Sums of squares for a spin-½ chain with XXZ, XX and XZ terms

Each site n ∈ ℤ has a spin ½, with Pauli matrices Xₙ, Yₙ, Zₙ, and

H = Σₙ [−XₙXₙ₊₁Zₙ₊₂ + 1.5 XₙXₙ₊₁ + 0.75 XₙZₙ₊₁].

Bound the ground-state energy per site, e, by writing H as a constant plus squares.

Bounds are rounded outwards (lower ones down, upper ones up). Gaps come from the printed numbers.

Term by term, e ≥ −3.25. Anticommuting terms do better: (−X₁X₂Z₃ + 0.75X₁Z₂ + 1.5X₂X₃)² = 3.8125, so e ≥ −√3.8125 ≥ −1.953.

A square A†A has a nonnegative mean, and a Pauli string's lies in [−1, 1]. Write ≃ for equality once summed over translates.
A = 12 + 5X₃ + 3X₂Z₃ + 11X₃X₄ − 4X₁X₂Z₃ has A†A = 315 − 24X₁ + 120X₃ + 110X₄ + 72X₂Z₃ + 264X₃X₄ − 96X₁X₂Z₃ ≃ 315 + 206X₁ + 264X₁X₂ + 72X₁Z₂ − 96X₁X₂Z₃.
B = 12 + 3X₂Z₃ + 10X₃X₄ + 3X₃Z₄ − 4X₁X₂Z₃ − 4X₂X₃Z₄ has B†B = 294 − 24X₁ − 24X₂ + 72X₂Z₃ + 240X₃X₄ + 72X₃Z₄ − 96X₁X₂Z₃ − 96X₂X₃Z₄ ≃ 294 − 48X₁ + 240X₁X₂ + 144X₁Z₂ − 192X₁X₂Z₃.
The summand of H is then ≃ 0.00109 A†A + 0.00466 B†B − 1.71339 − 0.00086 X₁ + 0.09384 X₁X₂ + 0.00048 X₁Z₂ − 0.00064 X₁X₂Z₃, so e ≥ −1.71339 − 0.00086 − 0.09384 − 0.00048 − 0.00064 = −1.80921.

A better choice:
C = 2 − 2X₁ + 3iY₃ + 4X₂Z₃ − 3iX₁Y₃ − 4X₁X₂Z₃ has C†C = 58 − 58X₁ + 48X₂X₃ + 32X₂Z₃ − 48X₁X₂X₃ − 32X₁X₂Z₃ ≃ 58 − 58X₁ + 48X₁X₂ + 32X₁Z₂ − 48X₁X₂X₃ − 32X₁X₂Z₃.
D = 7 + X₂ + X₃ + 2X₂Z₃ + 6X₃X₄ + X₃Z₄ − 2X₁X₂Z₃ − 2X₂X₃Z₄ has D†D = 100 − 8X₁ + 10X₂ + 14X₃ + 4Z₃ + 12X₄ + 2Z₄ + 2X₂X₃ + 28X₂Z₃ + 84X₃X₄ + 10X₃Z₄ − 4X₁Z₃ − 4X₂Z₄ − 28X₁X₂Z₃ + 12X₂X₃X₄ − 26X₂X₃Z₄ ≃ 100 + 28X₁ + 6Z₁ + 86X₁X₂ + 38X₁Z₂ − 8X₁Z₃ + 12X₁X₂X₃ − 54X₁X₂Z₃.
E = 11 + 3X₂Z₃ + 9X₃X₄ + 2X₃Z₄ + X₁Z₃ − 3X₁X₂Z₃ − 3X₂X₃Z₄ − X₃X₄Z₅ has E†E = 235 − 18X₁ − 18X₂ − 18Z₅ + 6X₁X₂ + 66X₂Z₃ + 198X₃X₄ + 44X₃Z₄ + 22X₁Z₃ − 66X₁X₂Z₃ − 66X₂X₃Z₄ − 22X₃X₄Z₅ ≃ 235 − 36X₁ − 18Z₁ + 204X₁X₂ + 110X₁Z₂ + 22X₁Z₃ − 154X₁X₂Z₃.
The summand of H is then ≃ 0.0022 C†C + 0.0085 D†D + 0.00308 E†E − 1.7014 + 0.00048 X₁ + 0.00444 Z₁ + 0.03508 X₁X₂ + 0.0178 X₁Z₂ + 0.00024 X₁Z₃ + 0.0036 X₁X₂X₃ + 0.00372 X₁X₂Z₃, so e ≥ −1.76676, after subtracting the sizes of the leftover strings.

Matrix-product states of bond dimension χ give e ≤ −1.71931 (χ = 2) and −1.71950 (χ = 4 to 32). From its unrounded means, the best has ⟨C†C⟩ = 0.93, ⟨D†D⟩ = 1.07 and ⟨E†E⟩ = 1.85. With their weights these contribute 0.0020 + 0.0091 + 0.0057 = 0.0168 to its excess of about 0.0473 over −1.76676, and the leftover strings the rest. The best product state found has −1.71327, which puts the correlation energy at about 0.00623. Gaps to −1.71950 below are fractions of that.

A semidefinite program finds the best squares built from all strings, of limited length, in a window of sites, with leftover terms of H bounded by their size:

most factors | most sites spanned | window | strings | e ≥ | gap | time
1 | 1 | 4 | 13 | −2.678 | 154× | 0.02 s
1 | 1 | 12 | 37 | −2.678 | 154× | 0.03 s
2 | 2 | 4 | 40 | −1.733 | 217% | 0.03 s
2 | 2 | 10 | 112 | −1.7268 | 117% | 0.4 s
2 | 3 | 6 | 100 | −1.71999 | 7.9% | 0.3 s
3 | 3 | 4 | 112 | −1.7275 | 128% | 0.2 s
3 | 3 | 6 | 208 | −1.71980 | 4.8% | 4 s
2 | 3 | 10 | 184 | −1.71973 | 3.7% | 4 s

So −1.71973 ≤ e ≤ −1.71950. The lower bound comes from the row (2, 3, 10), by a separate certificate that is not printed. The row (2, 3, 6) falls from −1.71999 to −1.7207 when the squares may not use XₙXₙ₊₁ anywhere, −1.7206 without Xₙ, −1.72025 without XₙXₙ₊₂, −1.72015 without Zₙ, −1.72013 without XₙZₙ₊₂, −1.72012 without XₙYₙ₊₁, −1.72008 without the identity and −1.72006 without Yₙ. Other strings, which it uses no more than these, were not tested.

uncertified mean | best row's optimum | trial state
XₙXₙ₊₁Zₙ₊₂ | 0.243 | 0.241
XₙXₙ₊₁ | −0.892 | −0.893
XₙZₙ₊₁ | −0.185 | −0.185
Xₙ | 0.051 | 0.051
Zₙ | −0.252 | −0.252
XₙZₙ₊₂ | 0.174 | 0.174
XₙXₙ₊₁Xₙ₊₂ | −0.050 | −0.050